Random isotopes in a harmonic bcc lattice: the zero-point energy

Atoms of mass 1 (A) and 3 (B) on an infinite bcc lattice with A atoms at the corners of cubes and B atoms at their centres move in three dimensions. A spring along the unit vector d costs ½K(d·(x_i − x_j))², with K = 3 to first neighbours (4 springs per atom) and K = 1 to second neighbours (3 springs per atom). Independently, with probability 1/5, each B atom has its mass multiplied by 2.
Bound the quantum ground-state energy per atom, e, with ħ = 1.

Bounds and ranges, including those in percent, are rounded outwards (lower ends down, upper ends up). Gaps and other percentages come from the printed bounds.

Let ξ = 1 or 1/2 be the factor on a B atom's inverse mass, so that ξ_k = ⟨ξᵏ⟩ = 0.9, 0.85, 0.825, 13/16. With D the force-constant matrix in mass-weighted coordinates, e = ½ tr √D per atom. This is 3.608629 to 3.609624 if every ξ = 1, and 3.234313 to 3.235383 if every ξ = 1/2. It is jointly concave in the ξ's and, as a trace norm, jointly convex in their square roots. By Jensen's inequality, the uniform crystal with ξ = 0.9 gives e ≤ 3.54366, and that with ξ = 0.8862 ≤ ⟨√ξ⟩² gives e ≥ 3.53326. With Φ the force constants, D has the spectrum of D′ = √Φ M⁻¹ √Φ, which is linear in the ξ's. Raising one ξ lowers D′^(−1/2), and with it the slope of e in any other, so e is also concave in the probability. Two pure domains thus give e ≥ 4/5 × 3.608629 + 1/5 × 3.234313 ≥ 3.53376.

At most μ₀ = 3 modes per atom can have ω > 0. The moments μ_k = tr Dᵏ per atom are sums over closed walks on the atoms. Staying has the matrix weight Σ K ddᵀ/m, and stepping along a spring −K ddᵀ/m. Using one B atom j times brings a factor ξ_j:
μ₁ = 15 + 5ξ₁ = 39/2
μ₂ = 153 + 24ξ₁ + (50/3)ξ₂ + (1/3)ξ₁² = 56711/300
μ₃ = 1590 + 372ξ₁ + 120ξ₂ + 4ξ₁² + (500/9)ξ₃ + (10/3)ξ₁ξ₂ = 623527/300
μ₄ = 16809 + 5216ξ₁ + (5536/3)ξ₂ + (616/3)ξ₁² + (1600/3)ξ₃ + (416/9)ξ₁ξ₂ + (5000/27)ξ₄ + (400/27)ξ₁ξ₃ + (67/9)ξ₂² + (2/27)ξ₁²ξ₂ ≈ 23880.51

Now 2e sums ω over the modes, and μ_k sums ω²ᵏ. By Hölder's inequality, e ≤ ½√(μ₀μ₁) ≤ 3.8243 and e ≥ ½√(μ₁³/μ₂) ≥ 3.1314. Polynomials that are nonnegative for ω ≥ 0 and have no odd power beyond ω, summed over the modes, do better:
(ω − 1.5)²(ω − 3.5)²(ω² + 10ω + 30.25) = ω⁶ − 34.25ω⁴ + 576.4375ω² − 1312.5ω + 833.765625 ≥ 0, so 2625e ≤ 833.765625μ₀ + 576.4375μ₁ − 34.25μ₂ + μ₃, or e ≤ 3.5603.
ω(ω − 2)²(ω − 3.5)²(596ω³ + 6556ω² + 25589ω + 37268) = 596ω⁸ − 20154ω⁶ + 246757.25ω⁴ − 1615775ω² + 1826132ω ≥ 0, so 3652264e ≥ 1615775μ₁ − 246757.25μ₂ + 20154μ₃ − 596μ₄, or e ≥ 3.4272.

Such polynomials with n double roots need the moments up to μ_2n, and the best roots are Gauss nodes. The moments are exact, from an expansion in the fluctuations of ξ with the listed number of terms.
n | μ_2n/μ_(2n−1) | terms | e ≥ | e ≤ | gap/upper bound | seconds from n − 1 to n
2 | 11.5 | 6199 | 3.434 | 3.559 | 3.5% | 0.03
3 | 11.9 | 53941 | 3.509 | 3.543 | 0.96% | 0.1
4 | 12.2 | 407711 | 3.5207 | 3.5373 | 0.47% | 2
5 | 12.4 | 2964583 | 3.52987 | 3.53584 | 0.17% | 14
The moments haven't caught up with the lower bound from uniform crystals, and 3.53376 ≤ e ≤ 3.53584.

The random mixture lies at most 0.059% above two pure domains. At other probabilities, with n = 4 or the domains for the lower bound:
probability | μ₁ | μ₂ | e ≥ | e ≤ | excess over domains
0.1 | 19.75 | 191.5175 | 3.5711 (domains) | 3.5745 | at most 0.093%
0.25 | 19.375 | 187.80 | 3.5150 (domains) | 3.5187 | at most 0.11%
0.5 | 18.75 | 8717/48 | 3.4214 (domains) | 3.4255 | at most 0.12%
0.75 | 18.125 | 175.42 | 3.3278 (domains) | 3.3321 | at most 0.13%
0.9 | 17.75 | 171.7175 | 3.2717 (domains) | 3.2760 | at most 0.14%